Quantum energy of scalar vibrations on a three-dimensional net with coordination 5, 7 and 8 at T = 1/4

The infinite net has sites A, B and C in each cell (r₁,r₂,r₃). The bonds are A–A(0,1,0), A–A(0,0,1), A–B(−1,0,0), A–C, A–C(0,−1,−1), B–B(0,0,1), B–C, B–C(0,−1,−1), C–C(0,1,0), C–C(0,0,1) and their translates, where a bare letter means cell 0. Each site has one displacement u, with mass 1 and a pinning energy (1/2)u². Bonds have energy ½κ(u − u′)², with κ = 1 on every bond. With ħ and Boltzmann's constant 1, bound W, the excess of the quantum over the classical mean energy per mode.

Bounds are rounded outwards (lower ones down, upper ones up), and the gaps between them come from the printed numbers.

W is the mean of g = T(y coth y − 1), y = 2√x, over the eigenvalues x = ω² of D, the matrix of force constants. As a sum of 2Tx/(x + ν²) over Matsubara frequencies ν, g(x) has derivatives of alternating sign. The absolute entries of D map the site weights (3, 2, 4) to (46, 27, 62), at most 31/2 times as much, so x ≤ 31/2, and pinning gives x ≥ 1.

Summing the squares in a row of Dᵏ gives the diagonal of D²ᵏ.
At A, D²: 8² + 7×1² = 71; D⁴: 71² + 2×17² + 4×16² + 14² + 2×4² + 2×3² + 9×2² + 10×1² = 6935.
At B, D²: 6² + 5×1² = 41; D⁴: 41² + 2×15² + 14² + 2×12² + 2×3² + 5×2² + 12×1² = 2665.
At C, D²: 9² + 8×1² = 89; D⁴: 89² + 4×18² + 2×17² + 2×15² + 4×4² + 2×3² + 8×2² + 10×1² = 10369.

For k = 0, 1, …, the moments mₖ = ⟨xᵏ⟩ begin 1, 23/3, 67, 1931/3, 19969/3, 219263/3, 843367, 30420287/3. The means of (31/2 − x)xᵏ begin 47/6, 311/6, 2369/6, 6641/2, 60171/2, 1736951/6. Those of (x − 1)xᵏ begin 20/3, 178/3, 1730/3, 18038/3, 199294/3, 2310838/3, and with both factors 44, 343, 8777/3, 26765.

A Gauss, Radau or Lobatto rule replaces the spectrum by a few weighted nodes with the same moments up to order K, fixing none, one or both ends of x's range as nodes. The others are the roots of a polynomial that is orthogonal under the weight which vanishes at those ends. The rule integrates a Hermite interpolant of g, whose remainder has one sign, so rules with a node at 1 give lower bounds and the others upper bounds.
K = 1: Lobatto gives (47/87) g(1) + (40/87) g(31/2) ≈ 0.145 + 0.790, so W ≥ 0.935.
   Gauss gives g(23/3), so W ≤ 1.135.
K = 2: Radau gives (37/237) g(1) + (200/237) g(89/10) ≈ 0.0419 + 1.0478, so W ≥ 1.089.
   Radau gives 0.8818 g(311/47) + (296/2505) g(31/2) ≈ 0.914 + 0.203, so W ≤ 1.117.
K = 3: Lobatto gives 0.09368 g(1) + 0.8404 g(343/44) + (216/3277) g(31/2) ≈ 0.02517 + 0.96315 + 0.11327, so W ≥ 1.1015.
   Gauss, from the roots of 37x² − 585x + 2006, gives 0.5415 g(5.028) + 0.45851 g(10.783) ≈ 0.4719 + 0.6382, so W ≤ 1.1101.
K = 4: Radau, from the roots of 729x² − 13205x + 54466, gives 0.0493133 g(1) + 0.658913 g(6.3524) + 0.291774 g(11.761) ≈ 0.0132 + 0.6657 + 0.4274, so W ≥ 1.1063.
   Radau, from the roots of 7311x² − 99811x + 291946, gives 0.37617 g(4.2448) + 0.59079 g(9.4074) + 0.033042 g(31/2) ≈ 0.2937 + 0.7583 + 0.0568, so W ≤ 1.1088.
K = 5: Lobatto, from the roots of 99723x² − 1567407x + 5587826, gives 0.031826 g(1) + 0.503961 g(5.46562) + 0.4411048 g(10.25199) + 0.0231084 g(31/2) ≈ 0.008550 + 0.463209 + 0.595908 + 0.039712, so W ≥ 1.10737.
   Gauss, from the roots of 3106x³ − 76113x² + 553079x − 1139930, gives 0.24104 g(3.5253) + 0.61447 g(8.0547) + 0.144493 g(12.9252) ≈ 0.16627 + 0.71836 + 0.22362, so W ≤ 1.10825.
K = 6: Radau, from the roots of 329929x³ − 8845335x² + 72523096x − 177897042, gives 0.01896 g(1) + 0.343353 g(4.54676) + 0.538153 g(8.8247) + 0.0995293 g(13.4383) ≈ 0.00509 + 0.28037 + 0.66480 + 0.15755, so W ≥ 1.10781.
   Radau, from the roots of 5704016x³ − 124526469x² + 807488945x − 1484403566, gives 0.178659 g(3.14040) + 0.559539 g(7.23120) + 0.2471297 g(11.45977) + 0.014672 g(31/2) ≈ 0.113902 + 0.612472 + 0.356514 + 0.025214, so W ≤ 1.10811.

Gaps are relative to the last row's midpoint, W ≈ 1.11, and some odd K are skipped.
K | W ≥ | W ≤ | gap/W
6 | 1.10781 | 1.10811 | 0.027%
7 | 1.10791 | 1.10803 | 0.011%
8 | 1.107967 | 1.108006 | 0.0035%
10 | 1.1079862 | 1.1079918 | 0.00050%
12 | 1.10798889 | 1.10798968 | 7.1×10⁻⁵%
These rules and 16 exact moments took 0.1 s. The Wigner–Kirkwood series begins 23/9 − 268/45 + 61792/2835 − 1278016/14175 ≈ −71.76, with growing terms. At K = 8, knowing only x ≤ 31 gives W ≤ 1.108018, and having no ceiling W ≤ 1.108027, which multiply the gap by 1.3 and 1.5. A floor of 0 in place of 1 gives W ≥ 1.107936, which multiplies it by 1.8.

Taking diagonal elements on B alone, with moments 1, 6, 41, 314, 2665, 24818, …, bounds its kinetic energy per coordinate: 0.60196569 ≤ ⟨p²/2m⟩ ≤ 0.60196602, where classically it is 1/8.